Ground-state conditions that use the Hamiltonian: one C=N bond and one lone pair of the molecule N=C(N)Cl with its C–N1–H5 angle at 145°

The molecule CH₃ClN₂ (SMILES N=C(N)Cl, with its heavy atoms numbered from the left), with its C–N1–H5 angle set to 145°. Bond lengths in Å: N1–C 1.24. We keep 6 electrons in 5 localized RHF/cc-pVDZ orbitals, and freeze the other 34. Filled in the mean field: 1 = σ(N1–C), 2 = p(Cl), 3 = π(N1–C). Empty: 4 = π*(N1–C), 5 = σ*(N1–C).

H = Σ h_pq E_pq + ½ Σ (pq|rs)(E_pq E_rs − δ_qr E_ps), where E_pq = a_p†a_q + b_p†b_q, and a and b annihilate up and down electrons. Our bounds are for this finite model, defined by these rounded integrals, with h_pq = h_qp, (pq|rs) = (qp|rs) = (rs|pq) and all others zero. All energies are in millihartree.
h11 = −3486, h22 = −1884, h33 = −2526, h44 = −2082, h55 = −1950, h12 = −1, h15 = −97, h23 = −37, h24 = 84, h25 = −6, h34 = −41
(11|11) = 834, (11|22) = 234, (11|33) = 588, (11|44) = 536, (11|55) = 751, (22|22) = 518, (22|33) = 217, (22|44) = 249, (22|55) = 240, (33|33) = 535, (33|44) = 481, (33|55) = 564, (44|44) = 514, (44|55) = 548, (55|55) = 736
(13|13) = 79, (14|14) = 26, (15|15) = 161, (23|23) = 3, (24|24) = 12, (25|25) = 1, (34|34) = 131, (35|35) = 33, (45|45) = 43
(11|12) = 2, (11|15) = 47, (11|23) = −3, (11|24) = −37, (11|25) = 2, (11|34) = 25, (22|12) = −1, (22|15) = −24, (22|23) = 3, (22|24) = 40, (22|25) = −2, (22|34) = −36, (33|12) = 1, (33|15) = 53, (33|23) = −6, (33|24) = −34, (33|25) = 2, (33|34) = 59, (44|12) = 1, (44|15) = −15, (44|23) = 5, (44|24) = −34, (44|25) = 2, (44|34) = −23, (55|12) = 1, (55|15) = 38, (55|23) = −1, (55|24) = −38, (55|25) = 2, (55|34) = 18
(12|13) = −1, (12|14) = −2, (12|15) = 1, (12|34) = 1, (12|35) = −3, (13|14) = −1, (13|25) = −5, (13|35) = 8, (13|45) = 51, (14|35) = 28, (14|45) = −8, (15|23) = −13, (15|25) = 1, (15|34) = 111, (23|24) = −1, (23|34) = −16, (24|25) = −1, (25|45) = −4, (35|45) = −2

We want to raise a lower bound on the energy E of the lowest singlet by using that it is an eigenstate, and not just any state. The variational 2-RDM (two-electron reduced density matrix) lower bound, or bootstrap, is a semidefinite program. Its unknowns are the one- and two-body moments (expectation values), and it minimizes ⟨H⟩ under conditions that the true state meets. The moments that it finds, the minimizer, need not be those of any state. They can be taken real, and averaged over spin rotations. They obey the sum rules ⟨N⟩ = 6, ⟨E_pq N⟩ = 6⟨E_pq⟩ and ⟨S²⟩ = 0, with ⟨b_p†a_q S₊⟩ = 0 since S₊ = Σ a_p†b_p annihilates a singlet. The usual conditions are ⟨O†O⟩ ≥ 0 for every O that removes two electrons (the P condition), adds two (Q) or moves one (G), and each splits into a singlet and a triplet block by the spin of O. We first tried the removal, attachment and spin-flip conditions below on top of P, Q and G, with thresholds just under the exact ones, but together they closed under 1% of the gap. So, to give them more to do, we start with Q alone. At each step we try further conditions, going on to larger ones, up to a limit, if none gains much. We shortlist them by their results, and from that list keep the cheapest that gains at least three quarters as much as the best.

For orbital 1, say, α1 = a1†a1, β1 = b1†b1, α1′ = 1 − α1, n1 = E11, m1 = 2 − n1, S1 is its spin, and z1, s1 and d1 project on zero, single and double occupation. A configuration lists the number of electrons in each orbital. The upper bound comes from a trial state, here the lowest singlet eigenvector, at −9956.565. Its main configurations, with their weights rounded down, are 22200 96.9%, 22020 1.8%, 12111 0.69%, 02202 0.23%, 22110 0.12%, 22002 0.02%. Numbers are computed in floating point unless they are called proved. Proved bounds are rounded outwards. Unproved energies and gains can be off by 1 in their last digit, as we round them so that they add up. Working uses the printed numbers, an expectation value given without working uses the unrounded moments, and a 0 may be a small number rounded.

If O takes the state into sectors whose energies are all at least E + Δ, then ⟨O†[H, O]⟩ ≥ Δ⟨O†O⟩. With O a combination of single annihilators (removal) or creators (attachment), this is a matrix condition on the two-body moments, as in the extended Koopmans theorem. For spin flips, O is a combination of the a_p†b_q, and we add the same inequality for O†, which cancels the three-body terms.

We need proved thresholds Δ. The trial state proves E ≤ −9956.565, and P, Q and G prove these bounds on the neighbouring sectors, all rounded outwards.
Removing an electron gives a doublet, at least −9543.077. So removal energies are at least −9543.077 − (−9956.565) ≥ 413.
Adding an electron gives a doublet, at least −9653.560. So attachment energies are at least −9653.560 − (−9956.565) ≥ 303.
Flipping a spin gives a triplet, at least −9676.935. So spin-flip energies are at least −9676.935 − (−9956.565) ≥ 279.

Step 1. Q alone gives −10110.499, which leaves a gap of 153.934. We show a few of the moments, rounded, in units of 10⁻³. We mostly pick ones that differ a lot from the trial state's, or that a test below depends on.
moment | meaning | trial state | minimizer
d4 | π*(N1–C) doubly occupied | 19 | 161
d5 | σ*(N1–C) doubly occupied | 3 | 161
n5 | electrons in σ*(N1–C) | 13 | 51
n4n5 | electrons in π*(N1–C) times electrons in σ*(N1–C) | 8 | −171
S4·S5 | spin correlation of π*(N1–C) and σ*(N1–C) | −3 | 204
E54² | a pair from π*(N1–C) to σ*(N1–C) | 5 | −2201
E51E43 | electrons from σ(N1–C) to σ*(N1–C) and from π(N1–C) to π*(N1–C) | −150 | −583
Against the trial state, the minimizer changes the terms of H that move no electrons by +77.11. Among the others, it saves most on moving a pair from π*(N1–C) to σ*(N1–C) (−94.86), then two electrons from σ(N1–C) and π(N1–C) to π*(N1–C) and σ*(N1–C) (−77.21), then a pair from σ(N1–C) to σ*(N1–C) (−34.12).
With K = n4 + n5 electrons excited, ⟨K(K − 1)⟩/⟨K⟩ would be 1 for double excitations alone. It is 1.00 in the trial state and 2.50 in the minimizer, whose excitations come in larger bunches.

The largest Δ at which each condition holds in the trial state is 425 for removal, 306 for attachment and 284 for spin flips, and in the minimizer 438, 336 and −55. That leaves out the eigenvectors of the right-hand side's matrix with eigenvalues under 0.0001.

At each step we search separately for broken removal, attachment and spin-flip inequalities, and reserve up to two numbered tests for them in this step, and up to one in each later step, even if other kinds of test promise more. To find the other numbered tests, we scan thousands of simple inequalities at the minimizer, and pick a few that it breaks, favouring short ones with a large estimated gain.

(1) This tests the energy of flipping a spin in π*(N1–C) and σ*(N1–C), with O = a4†b5 + a5†b4. We write out the commutator's largest terms, with the moments as plain numbers, and add the others last.
⟨[O†, [H, O]]⟩ = ⟨154 E54² − 376 d5 + 684 n4 − 135 E51² + 135 E41² + 98 E53² − 98 E43² + …⟩ = 154(−2.2009) − 376(0.1614) + 684(0.0704) − 135(−0.3114) + 135(0.3087) + 98(0.3952) − 98(−0.3918) + 83.5 ≈ −107.13
⟨O†O + OO†⟩ = ⟨n4 + n5 − n4n5 + (4/3) S4·S5 − 2 E54²⟩ = 4.9668
With Δ = 279, ⟨[O†, [H, O]]⟩ − Δ⟨O†O + OO†⟩ = −107.13 − 279(4.9668) ≈ −1492.87, which is impossible. The trial state gives 43.58.

(2) An orbital that is empty or doubly occupied acts as a spin ½ (Anderson's pseudospin), which adding a pair flips. W = ¼[(n4 − 1)(n5 − 1) − (E45² + E54²)] is a product of the pseudospins of π*(N1–C) and σ*(N1–C). It is ¼ or −¾ if neither is singly occupied, and otherwise 0. So W ≤ ¼(1 − s4).
⟨¼(1 − s4) − W⟩ = ⟨¼ n5 + ½ d4 − ¼ n4n5 + ½ E54²⟩ = ¼(51) + ½(161) − ¼(−171) + ½(−2201) = −964.5, which is impossible. The trial state gives 13.4.

Erdahl's T1 condition is ⟨O†O + OO†⟩ ≥ 0 for any sum O of products of three annihilators. The three-body terms cancel. Braces limit O to some orbitals. We can ask that a few orbitals have a positive reduced density matrix, with only the electron numbers and spins that the other orbitals can complete. Its higher moments are new unknowns, shared with any other condition on those orbitals.
A condition's cost is its number of Lagrange multipliers: one for an equation or inequality, and r(r + 1)/2 for each spin block with r rows, which makes 1000 for P, Q and G. Its least eigenvalue is that of its matrix at the current minimizer, in the moments' units, with a row for each distinct product of operators. Its gain is the rise in the bound when we add it and solve again. A density matrix has a row for each allowed state. Higher moments are chosen to make the least eigenvalue as large as possible, even where kept conditions share them.
To search for good orbitals for a type of condition, we estimate the gains of many choices, solve with up to three of the most promising, and list the best. Other candidates may just take the orbitals of a numbered test. In all we solve with 15 conditions, and list 11.
condition | cost | least eigenvalue | gain
(1) alone | 1 | – | 2.130
T1 on {1,5} | 3 | −16 | 0.234
density matrix of {4,5} | 15 | −482 | 66.778
attachment energies ≥ 303 | 15 | – | 0.000
removal energies ≥ 413 | 15 | – | 0.000
(2) for every choice of orbitals | 20 | – | 66.253
triplet P | 55 | 0 | 0.000
singlet P | 120 | −939 | 78.413
singlet G | 325 | −1243 | 150.272
spin-flip energies ≥ 279 | 325 | – | 74.499
triplet G | 325 | −960 | 78.631
We keep singlet G, and the gap falls to 3.662.

Step 2. The unit is now 10⁻⁴.
moment | meaning | trial state | minimizer
z1 | σ(N1–C) empty | 26 | 45
m1m3 | holes in σ(N1–C) times holes in π(N1–C) | 76 | 155
m1n5 | holes in σ(N1–C) times electrons in σ*(N1–C) | 171 | 231
n4n5 | electrons in π*(N1–C) times electrons in σ*(N1–C) | 76 | 157
E51² | a pair from σ(N1–C) to σ*(N1–C) | −994 | −1315
⟨K(K − 1)⟩/⟨K⟩ is 1.34, against 1.00 in the trial state.

T2 is like T1, but for products of a creator followed by two annihilators.
(3) This tests the spins and occupations of σ(N1–C), π*(N1–C) and σ*(N1–C) with the T2 operators u = a4†a1a5 and v = b4†b1a5, writing (u,v) for ⟨u†v + vu†⟩.
(u,u) = ⟨α1α4′α5 + α1′α4α5′⟩ = ⟨½ n5 + ¼ m1n4 − ¼ m1n5 − ¼ n4n5 − ⅓ S1·S4 + ⅓ S1·S5 − ⅓ S4·S5⟩ = ½(139) + ¼(153) − ¼(231) − ¼(157) − ⅓(23) + ⅓(−35) − ⅓(−26) ≈ 0.1
(v,v) = ⟨β1β4′α5 + β1′β4α5′⟩ = ⟨½ n5 + ¼ m1n4 − ¼ m1n5 − ¼ n4n5 − ⅓ S1·S4 − ⅓ S1·S5 + ⅓ S4·S5⟩ = ½(139) + ¼(153) − ¼(231) − ¼(157) − ⅓(23) − ⅓(−35) + ⅓(−26) ≈ 6.1
(u,v) = ⟨a1†b4†b1a4⟩ = ⟨−⅔ S1·S4⟩ = −⅔(23) ≈ −15.3
For O = 3u + 2v, (O,O) = 9(0.1) + 4(6.1) + 12(−15.3) ≈ −158, which is impossible. The trial state gives 46. Mixing in 158/204 ≈ 77% of the trial state would repair it, so alone it can close at most that much of the gap.

(4) The spin of π*(N1–C) can couple to σ(N1–C) only while that holds one electron, and S1·S4 is −¾ in a singlet and ¼ in a triplet. So S1·S4 ≤ ¼ s1.
⟨¼ s1 − S1·S4⟩ = ¼(50) − 23 = −10.5, which is impossible. The trial state gives 0.8.

The stability condition is ⟨[O†, [H, O]]⟩ ≥ 0 for every combination O of the E_pq, which keeps N and S and so can't lower the energy.
We solve with 16 conditions, and list 12.
condition | cost | least eigenvalue | gain
(4) alone | 1 | – | 0.078
(3) alone | 1 | – | 0.317
density matrix of {3,5} | 15 | −8.6 | 0.111
attachment energies ≥ 303 | 15 | – | 0.000
removal energies ≥ 413 | 15 | – | 0.000
T1 on {1,3,5} | 37 | −18 | 0.734
triplet P | 55 | 0 | 0.000
(3) for every choice of orbitals | 60 | – | 0.388
singlet P | 120 | −84 | 0.947
triplet G | 325 | −42 | 2.100
spin-flip energies ≥ 279 | 325 | – | 0.002
stability condition | 325 | – | 0.000
The last addition has cut the gain of spin-flip energies ≥ 279 from 74.499 to 0.002. We keep triplet G, and the gap falls to 1.562.

Step 3.
moment | meaning | trial state | minimizer
d4 | π*(N1–C) doubly occupied | 192 | 222
z1 | σ(N1–C) empty | 26 | 37
m1m3 | holes in σ(N1–C) times holes in π(N1–C) | 76 | 125
S1·S4 | spin correlation of σ(N1–C) and π*(N1–C) | 17 | 27
E51² | a pair from σ(N1–C) to σ*(N1–C) | −994 | −1134
⟨K(K − 1)⟩/⟨K⟩ is 1.21, against 1.00 in the trial state.

(5) W = S1·S5 − 3 S1·S4 vanishes unless σ(N1–C) has an unpaired electron. If only orbital 5 has one too, W ≥ −¾, and if only 4 has, W ≥ −¾. If both have, W is −½ in the quartet and ½ ± ½√13 in the doublets. So, rounding down, W ≥ −(11/8) s1.
⟨(11/8) s1 + S1·S5 − 3 S1·S4⟩ = (11/8)(55) + (−39) − 3(27) ≈ −44, which is impossible. The trial state gives 5.9.

We solve with 13 conditions, and list 9.
condition | cost | least eigenvalue | gain
T1 on {1,5} | 3 | −1.3 | 0.021
removal energies ≥ 413 | 15 | – | 0.000
density matrix of {1,4} | 15 | −7.2 | 0.213
attachment energies ≥ 303 | 15 | – | 0.000
triplet P | 55 | 0.24 | 0.000
(5) for every choice of orbitals | 60 | – | 0.230
density matrix of {1,4,5} | 91 | −2.5 | 0.594
singlet P | 120 | −55 | 0.731
spin-flip energies ≥ 279 | 325 | – | 0.000
We keep the density matrix of {1,4,5}, and the gap falls to 0.968.

Step 4.
moment | meaning | trial state | minimizer
m1n5 | holes in σ(N1–C) times electrons in σ*(N1–C) | 171 | 192
S1·S3 | spin correlation of σ(N1–C) and π(N1–C) | −29 | −18
S4·S5 | spin correlation of π*(N1–C) and σ*(N1–C) | −29 | −18
E51² | a pair from σ(N1–C) to σ*(N1–C) | −994 | −1115
E53E14 | electrons from π(N1–C) to σ*(N1–C) and from π*(N1–C) to σ(N1–C) | −4 | −17
Against the trial state, the minimizer changes the terms of H that move no electrons by +1.53. Among the others, it saves most on moving a pair from σ(N1–C) to σ*(N1–C) (−1.94), then a pair from π(N1–C) to π*(N1–C) (−1.31).

(6) This tests the amplitude for moving two electrons from π(N1–C) and π*(N1–C) to σ(N1–C) and σ*(N1–C) with the T1 operators u = a1b1a5 and v = a1b3a4.
(u,u) = ⟨α1β1α5 + α1′β1′α5′⟩ = ⟨½ n5 + z1 − ½ m1n5⟩ = ½(128) + 34 − ½(192) = 2
(v,v) = ⟨α1β3α4 + α1′β3′α4′⟩ = ⟨½ n4 + ¼ m1m3 − ¼ m1n4 − ¼ m3n4 − ⅓ S1·S3 + ⅓ S1·S4 − ⅓ S3·S4⟩ = ½(490) + ¼(84) − ¼(90) − ¼(906) − ⅓(−18) + ⅓(12) − ⅓(−42) = 41
(u,v) = ⟨a5†b1†b3a4⟩ = ⟨⅓ E13E54 + ⅙ E53E14⟩ = ⅓(−35) + ⅙(−17) = −14.5
For O = 4u + v, (O,O) = 16(2) + 41 + 8(−14.5) = −43, which is impossible. The trial state gives 9.8.

Three sets in braces give the orbitals for each of O's three factors.
We solve with 12 conditions, and list 8.
condition | cost | least eigenvalue | gain
removal energies ≥ 413 | 15 | – | 0.000
attachment energies ≥ 303 | 15 | – | 0.000
T1 on {1}{1,3}{4,5} | 24 | −3.7 | 0.184
T1 on {1,3,5} | 37 | −2.7 | 0.133
triplet P | 55 | 0.51 | 0.000
density matrix of {1,3,4} | 91 | −0.62 | 0.425
singlet P | 120 | −19 | 0.398
spin-flip energies ≥ 279 | 325 | – | 0.000
We keep the density matrix of {1,3,4}, and the gap falls to 0.543.

Step 5.
moment | meaning | trial state | minimizer
n4n5 | electrons in π*(N1–C) times electrons in σ*(N1–C) | 76 | 90
S1·S3 | spin correlation of σ(N1–C) and π(N1–C) | −29 | −22
S3·S4 | spin correlation of π(N1–C) and π*(N1–C) | −49 | −42
E51² | a pair from σ(N1–C) to σ*(N1–C) | −994 | −1033
E53E14 | electrons from π(N1–C) to σ*(N1–C) and from π*(N1–C) to σ(N1–C) | −4 | −17

(7) This tests the amplitude for moving two electrons from π(N1–C) and π*(N1–C) to σ(N1–C) and σ*(N1–C) with the T2 operators u = b4†a1a5, v = b1†a1a3 and w = b5†a3a5.
(u,u) = ⟨α1β4′α5 + α1′β4α5′⟩ = ⟨½ n5 + ¼ m1n4 − ¼ m1n5 − ¼ n4n5 + ⅓ S1·S4 + ⅓ S1·S5 + ⅓ S4·S5⟩ = ½(127) + ¼(92) − ¼(180) − ¼(90) + ⅓(13) + ⅓(−41) + ⅓(−24) ≈ 1.7
(v,v) = ⟨α1β1′α3 + α1′β1α3′⟩ = ⟨½ m1 − z1 + ⅔ S1·S3⟩ = ½(125) − 30 + ⅔(−22) ≈ 17.8
(w,w) = ⟨α3α5β5′ + α3′α5′β5⟩ = ⟨½ n5 − d5 + ⅔ S3·S5⟩ = ½(127) − 29 + ⅔(14) ≈ 44
(u,v) = ⟨−a5†b1†b4a3⟩ = ⟨−⅙ E13E54 − ⅓ E53E14⟩ = −⅙(−32) − ⅓(−17) = 11
(u,w) = ⟨−a1†b5†b4a3⟩ = ⟨−⅓ E13E54 − ⅙ E53E14⟩ = −⅓(−32) − ⅙(−17) = 13.5
(v,w) = ⟨a1†b5†b1a5⟩ = ⟨−⅔ S1·S5⟩ = −⅔(−41) ≈ 27.3
For O = 5u − 4v + w, (O,O) = 25(1.7) + 16(17.8) + 44 − 40(11) + 10(13.5) − 8(27.3) ≈ −152, which is impossible. The trial state gives 8.9.

T2′ extends T2 by letting each of its two squares add its own single annihilators, on any of the same orbitals, to O.
We solve with 20 conditions, and list 12.
condition | cost | least eigenvalue | gain
(7) alone | 1 | – | 0.045
T1 on {1,2} | 3 | 9904 | 0.000
(7) with any coefficients | 6 | −3.5 | 0.051
attachment energies ≥ 303 | 15 | – | 0.000
removal energies ≥ 413 | 15 | – | 0.000
triplet P | 55 | 2.5 | 0.000
density matrix of {1,3,5} | 91 | −0.42 | 0.089
singlet P | 120 | −17 | 0.076
density matrices of {1,3,5} and {3,4,5} | 182 | −1.0 | 0.101
T1 on {1,3,4,5} | 220 | −19 | 0.304
T2′ on {1,4}†{1,3}{3,5} | 274 | −3.8 | 0.055
spin-flip energies ≥ 279 | 325 | – | 0.000
We keep T1 on {1,3,4,5}, and the gap falls to 0.239.

How much does the threshold matter? The least spin-flip energy, from the sectors' lowest eigenvalues, is 283.5. We impose the spin-flip condition with several thresholds, valid or not.
Δ | bound at the start | with our other additions
229 | −10042.090 | −9956.804
279 | −10036.000 | −9956.804
288 | −10033.822 | −9956.668
303 | −10028.809 | −9947.428
383 | over 100 above the trial state | over 100 above the trial state
From Δ = 303 on, a result lies above the trial state's −9956.565. So a threshold that is only guessed can give a false bound.

Our five additions cost 1052. Leaving out each addition in turn would lose 5.870, 0.014, 0.009, 0.021 and 0.304. For comparison, P, Q and G leave 0.831 alone, or 0.003 with all of T2′.

For the conditions that we kept, the Lagrange multipliers write H as a constant plus terms with nonnegative expectation values (a sum-of-squares certificate, too long to print). Rounding them and the trial state, checking in exact arithmetic and rounding the result outwards proves −9956.805 ≤ E ≤ −9956.565.
Evaluating the certificate in the trial state shows where the remaining gap is, rounded so as to add up: 0.037 in Q, 0.152 in singlet G, 0.019 in triplet G, 0.006 in the density matrix of {1,4,5}, 0.014 in the density matrix of {1,3,4} and 0.011 in T1 on {1,3,4,5}.